The dipole moment μ_z of HSF from density matrices under an energy cap

HSF lies in the yz plane, with z pointing from S to F and H on the +y side. It has S–H = 1.36 Å, S–F = 1.65 Å and ∠HSF = 96°. Ĥ is the Coulomb Hamiltonian of 12 electrons (14 more are frozen) in 8 orbitals: 7a′² 8a′² 2a″² 9a′² 10a′² 3a″² of Hartree–Fock (RHF) in cc-pVDZ, and the 2 virtual combinations closest to the STO-3G space. Its rounded integrals define a finite-basis problem, not the continuum one. Energies are in mEh, with totals counted from E(RHF) = −497.505 Eh. The Fock levels are 7a′ −977 (69% on S), 8a′ −695 (68% on F), 2a″ −675 (91% on F), 9a′ −652 (74% on F), 10a′ −518 (59% on S), 3a″ −394 (91% on S), 11a′ 244 (72% on S) and 12a′ 375. Percentages are uncertified weights of orbitals on atoms and, below, of vectors in excitations i → a of the RHF determinant (only the largest are listed).

ψ is the lowest of 184 ¹A′ states (in Cs), and A is the dipole moment μ_z, Σqz over all charges q, about the centre of nuclear charge (in D). Operators are projected on these states. Enclose ⟨A⟩ in ψ by semidefinite programs over the 616 elements of the one- and two-electron density matrices, given the electron number N, the spin S and an upper bound U on the energy. Bounds are rounded outwards. Widths are taken from the printed bounds; other table entries, intermediate steps and diagnostics use unrounded values.

The one-electron matrix of A has the rounded eigenvalues −5.54, −5.13, −5.12, 0.19, 2.74, 2.87, 3.44, 5.19, and the frozen electrons add 7.54. Filling the unrounded ones from either end with 6 pairs gives A₋ = −12.5 ≤ A ≤ A₊ = 26.2. Shell by shell, RHF gives 7.537 (frozen electrons) + 2×1.453 (7a′) − 2×2.922 (8a′) − 2×4.590 (2a″) − 2×2.927 (9a′) + 2×1.935 (10a′) + 2×2.329 (3a″) ≈ −1.9. Every state has ⟨O†O⟩ ≥ 0 for O ~ aa (D), a†a† (Q) and a†a (G), and ⟨O†O + OO†⟩ ≥ 0 for aaa (T1). For O ~ a†a that keep its spin and spatial symmetry, the eigenstate ψ also obeys 16 Brillouin equations ⟨[Ĥ, O]⟩ = 0 (B) and, being the lowest, stability, ⟨[O†, [Ĥ, O]]⟩ ≥ 0 (St). So ⟨A⟩ lies between the extremes of A over all density matrices that pass these tests and have ⟨Ĥ⟩ ≤ U; no gap is needed. With U = −40.18, from full CI, verified dual solutions give these intervals, whose widths are in units of 0.286, the distance from RHF's −1.904 to the uncertified true −1.618:
conditions | largest block | seconds | energy ≥ | ⟨A⟩ | width
D and occupations ≤ 2 | 24 | 0.45 | −10737 | [−12.5, 26.2] | 140
DQ | 24 | 0.73 | −66 | [−3.3, 0.5] | 13
DQG | 40 | 2.1 | −41.8 | [−2.05, −1.16] | 3.1
DQG + B | 40 | 2.1 | −41.8 | [−1.74, −1.47] | 0.94
DQG + T1 | 94 | 9.1 | −41.4 | [−1.99, −1.23] | 2.7
DQG + T1 + B | 94 | 8.0 | −41.4 | [−1.72, −1.50] | 0.77

B removes 70% of the DQG width. It cannot raise the energy bound, since the relaxed set is closed under orbital rotations. T1 takes the distance from that bound to U from 1.62 to 1.22, for which a square-root law predicts a width of 0.89×√(1.22/1.62) ≈ 0.77; it is 0.76. Keeping occupations between 0 and 2, DQG + B gives [−1.76, −1.45] without D, [−2.2, −0.7] without Q and [−2.1, −0.5] without G.

On states of this N and S, with the squares O†O sorted by O's spin, the DQG certificates read, with rounded multipliers, A + 2.05 ⪰ 0.143(U − Ĥ) + squares, whose mean in ψ includes 58% from singlet G, 17% from triplet G and 12% from singlet Q; and −1.16 − A ⪰ 0.143(U − Ĥ) + squares, whose mean in ψ includes 61% from singlet G, 15% from triplet G and 12% from singlet Q. DQG's extreme one-electron density matrices (uncertified) differ most in:
element | of A | at the minimum | in ψ | at the maximum
9a′–11a′ | 2.51 | −0.020 | 0.022 | 0.064
10a′–11a′ | 1.41 | −0.028 | 0.005 | 0.037
8a′–11a′ | 1.43 | 0.002 | 0.023 | 0.046
9a′–12a′ | 0.92 | −0.005 | 0.007 | 0.019
The minimum has |⟨[Ĥ, O]⟩| = 69 for the rotation of 9a′ into 11a′, and a violated doublet T1 condition, led by a(8a′) a(9a′) a(12a′). The maximum has |⟨[Ĥ, O]⟩| = 70 for the rotation of 9a′ into 11a′, and a violated doublet T1 condition, led by a(9a′) a(10a′) a(12a′).

Looser caps give these intervals, beside the extremes over genuine states under the same cap:
cap U | all ¹A′ states (uncertified) | DQG | DQG + B | DQG + B + St
none | – | [−12.5, 26.2] | [−9.0, 26.2] | [−5.2, 12.7]
0 (RHF) | [−3.8, 0.6] | [−3.9, 0.7] | [−2.3, −0.7] | [−2.2, −0.7]
−39.3 (CISD) | [−1.95, −1.29] | [−2.2, −1.0] | [−1.77, −1.44] | [−1.77, −1.44]
−40.18 (full CI) | [−1.648, −1.589] | [−2.05, −1.16] | [−1.74, −1.47] | [−1.74, −1.47]

Under the RHF and CISD caps, DQG + B gives a narrower interval than perfect knowledge of which density matrices belong to states would. With no cap, B and St leave 46% of DQG's interval, and B alone 91%. The RHF value, −1.904, is first excluded by DQG + B, and DQG + T1 + B proves that correlation in this space raises ⟨A⟩ by 0.18 to 0.41 D. ⟨A⟩ is negative, as DQG is the first to prove.